Testing the harmonic approximation for a cosh-type well in three-dimensional hyperbolic space

(a) A particle in three-dimensional hyperbolic space of curvature −1 has H = −∇² + V with V = (1/2) cosh⁴r + 2 sech²r − 2 sech⁴r (ħ²/2m = 1), where r is the distance from a fixed point. E₀ is its lowest energy. Let C be the estimate of E₀ from the harmonic approximation at the minimum of V. Prove or refute the claim E₀ ≥ C.
(b) As in (a), with V = (1/2) cosh⁴r + 2 sech²r − 6 sech⁴r.
(c) As in (a), with V = (1/2) cosh⁴r + 2 sech²r − 16 sech⁴r.

Bounds are rounded outwards (lower ones down, upper ones up), and in the proof C is rounded towards E₀. Gaps and percentages come from the rounded numbers as printed.

(a) The ground state has no node, so work among radial states. Here ∇²ψ = ψ″ + 2ψ′ coth r, with weight sinh²r. Put y = sech²r ∈ (0, 1], so that y′ = −2y tanh r, tanh²r = 1 − y and V = 1/(2y²) + 2y − 2y².

V is least at r = 0, where V ≈ 1/2 + 3r², a 3-dimensional oscillator. So C = 1/2 + 3√3 < 5.70.

For real W(r), integrating ‖ψ′ + Wψ‖² by parts gives H = A†A + U, with A = d/dr + W and U = V + div W − W², where div W = W′ + 2W coth r. As A†A ≥ 0, E₀ ≥ inf U, and a number lies under U if the difference can be written with no negative term. With W = (a/y + b) tanh r, U = (1/2 − a²)/y² + (a² − 2ab + 4a)/y + 2ab − b² − a + 2b + (b² + b + 2)y − 2y², and inf U is largest near a = 0.707 and b = 1.55. For W = (2/(3y) + 5/3) tanh r,
  div W = 8/(3y) + 8/3 + 5y/3 and W² = 4/(9y²) + 16/(9y) + 5/9 − 25y/9
  U = 1/(18y²) + 8/(9y) + 19/9 + 58y/9 − 2y²
  y²(U − 41/6) = 1/18 + 8y/9 − 85y²/18 + 58y³/9 − 2y⁴ = (y − 1/2)²[y(40/9 − 2y) + 2/9] ≥ 0
so E₀ ≥ 41/6 > 6.83. That exceeds C, so the claim is true here.

Upper bound. The mean energy of any trial state is at least E₀. The state ψ = (sech r)^a has ⟨yⁿ⁺¹⟩/⟨yⁿ⟩ = 2(a + n − 1)/(2a + 2n + 1), and kinetic energy 3a²/(2a + 1). So ⟨H⟩ = 3a²/(2a + 1) + (2a − 1)(2a − 3)/(8(a − 3)(a − 2)) + 4(a − 1)/(2a + 1) − 8a(a − 1)/((2a + 1)(2a + 3)), which has a minimum near a = 4.10, and a = 4 gives E₀ ≤ 16/3 + 35/16 + 4/3 − 32/33 = 4163/528 < 7.89.

A more flexible state does better. Take ψ = (1 − 3y/4)φ with φ = sech⁵r, so that ψ′/φ = (21y/4 − 5) tanh r. Averaging over the normalized φ², ⟨yⁿ⁺¹⟩/⟨yⁿ⟩ = 2(n + 4)/(2n + 11), so ⟨1/y²⟩ = 21/8, ⟨1/y⟩ = 3/2, ⟨y⟩ = 8/11, ⟨y²⟩ = 80/143, ⟨y³⟩ = 64/143 and ⟨y⁴⟩ = 896/2431. Then
  norm = ⟨1 − 3y/2 + 9y²/16⟩ = 1 − 12/11 + 45/143 = 32/143
  kinetic = ⟨25 − 155y/2 + 1281y²/16 − 441y³/16⟩ = 25 − 620/11 + 6405/143 − 1764/143 = 12/11
  potential = ⟨1/(2y²) − 3/(4y) + 9/32 + 2y − 5y² + 33y³/8 − 9y⁴/8⟩ = 21/16 − 9/8 + 9/32 + 16/11 − 400/143 + 24/13 − 1008/2431 = 43377/77792
and E₀ ≤ (12/11 + 43377/77792)/(32/143) < 7.37.

So 6.83 ≤ E₀ ≤ 7.37, a gap of 8.1% of the zero-point energy (6.65). Numerically (uncertified) E₀ ≈ 7.148. On the same scale the lower bound misses it by 4.8%, and the upper bounds 7.89 and 7.37 by 11% and 3.3%. C ≈ 5.696 lies below the numerical E₀ by 22% of that scale.

(b) Put y = sech²r ∈ (0, 1], so that y′ = −2y tanh r, tanh²r = 1 − y and V = 1/(2y²) + 2y − 6y².

V is least at r = 0, where V ≈ −7/2 + 11r², a 3-dimensional oscillator. So C = −7/2 + 3√11 > 6.44.

The state ψ = (sech r)^a has ⟨yⁿ⁺¹⟩/⟨yⁿ⟩ = 2(a + n − 1)/(2a + 2n + 1), and kinetic energy 3a²/(2a + 1). So ⟨H⟩ = 3a²/(2a + 1) + (2a − 1)(2a − 3)/(8(a − 3)(a − 2)) + 4(a − 1)/(2a + 1) − 24a(a − 1)/((2a + 1)(2a + 3)), which has a minimum near a = 4.25, and a = 4 gives E₀ ≤ 16/3 + 35/16 + 4/3 − 32/11 = 3139/528 < 5.95. That is less than C, so the claim is false.

A valid lower bound. With W = (a/y + b) tanh r, U = (1/2 − a²)/y² + (a² − 2ab + 4a)/y + 2ab − b² − a + 2b + (b² + b + 2)y − 6y², and inf U is largest near a = 0.565 and b = 2.34. For W = (3/(5y) + 23/10) tanh r,
  div W = 12/(5y) + 4 + 23y/10 and W² = 9/(25y²) + 12/(5y) + 253/100 − 529y/100
  U = 7/(50y²) + 147/100 + 959y/100 − 6y²
  y²(U − 26/5) = 7/50 − 373y²/100 + 959y³/100 − 6y⁴ = (1 − y)[(y − 2/5)²(13/56 + 6y) + (1369/1400)(y − 12/37)²] ≥ 0
so E₀ ≥ 26/5 = 5.2.

So 5.20 ≤ E₀ ≤ 5.95, a gap of 8.4% of the zero-point energy (8.95). Numerically (uncertified) E₀ ≈ 5.451. On the same scale the lower bound misses it by 2.8%, and the upper by 5.6%. C ≈ 6.450 lies above the numerical E₀ by 11% of that scale.

(c) Put y = sech²r ∈ (0, 1], so that y′ = −2y tanh r, tanh²r = 1 − y and V = 1/(2y²) + 2y − 16y².

V is least at r = 0, where V ≈ −27/2 + 31r², a 3-dimensional oscillator. So C = −27/2 + 3√31 > 3.20.

The state ψ = (sech r)^a has ⟨yⁿ⁺¹⟩/⟨yⁿ⟩ = 2(a + n − 1)/(2a + 2n + 1), and kinetic energy 3a²/(2a + 1). So ⟨H⟩ = 3a²/(2a + 1) + (2a − 1)(2a − 3)/(8(a − 3)(a − 2)) + 4(a − 1)/(2a + 1) − 64a(a − 1)/((2a + 1)(2a + 3)), which has a minimum near a = 4.82, and a = 5 gives E₀ ≤ 75/11 + 21/16 + 16/11 − 1280/143 = 1451/2288 < 0.64. That is less than C, so the claim is false.

A valid lower bound. With W = (a + by²) tanh r, U = 1/(2y²) + 2a − a² + (a² + a + 2)y − (2ab + 2b + 16)y² + (2ab + 5b)y³ − b²y⁴ + b²y⁵, and inf U is largest near a = 4.10 and b = 0.513. For W = (21/5 + 2y²/5) tanh r,
  div W = 42/5 + 21y/5 − 4y²/5 + 2y³ and W² = 441/25 − 441y/25 + 84y²/25 − 84y³/25 + 4y⁴/25 − 4y⁵/25
  U = 1/(2y²) − 231/25 + 596y/25 − 504y²/25 + 134y³/25 − 4y⁴/25 + 4y⁵/25
  y²(U − 7/25) = 1/2 − 238y²/25 + 596y³/25 − 504y⁴/25 + 134y⁵/25 − 4y⁶/25 + 4y⁷/25 = (y − 1/2)²[(1 − y)[y(1 − y)(29/5 + 8y/25 + 4y²/25) + 89y/25 + 169/100] + 151/4000] + (529/4000)(y − 33/46)² ≥ 0
so E₀ ≥ 7/25 = 0.28.

So 0.28 ≤ E₀ ≤ 0.64, a gap of 2.6% of the zero-point energy (14.1). Numerically (uncertified) E₀ ≈ 0.553. On the same scale the lower bound misses it by 1.9%, and the upper by 0.62%. C ≈ 3.203 lies above the numerical E₀ by 19% of that scale.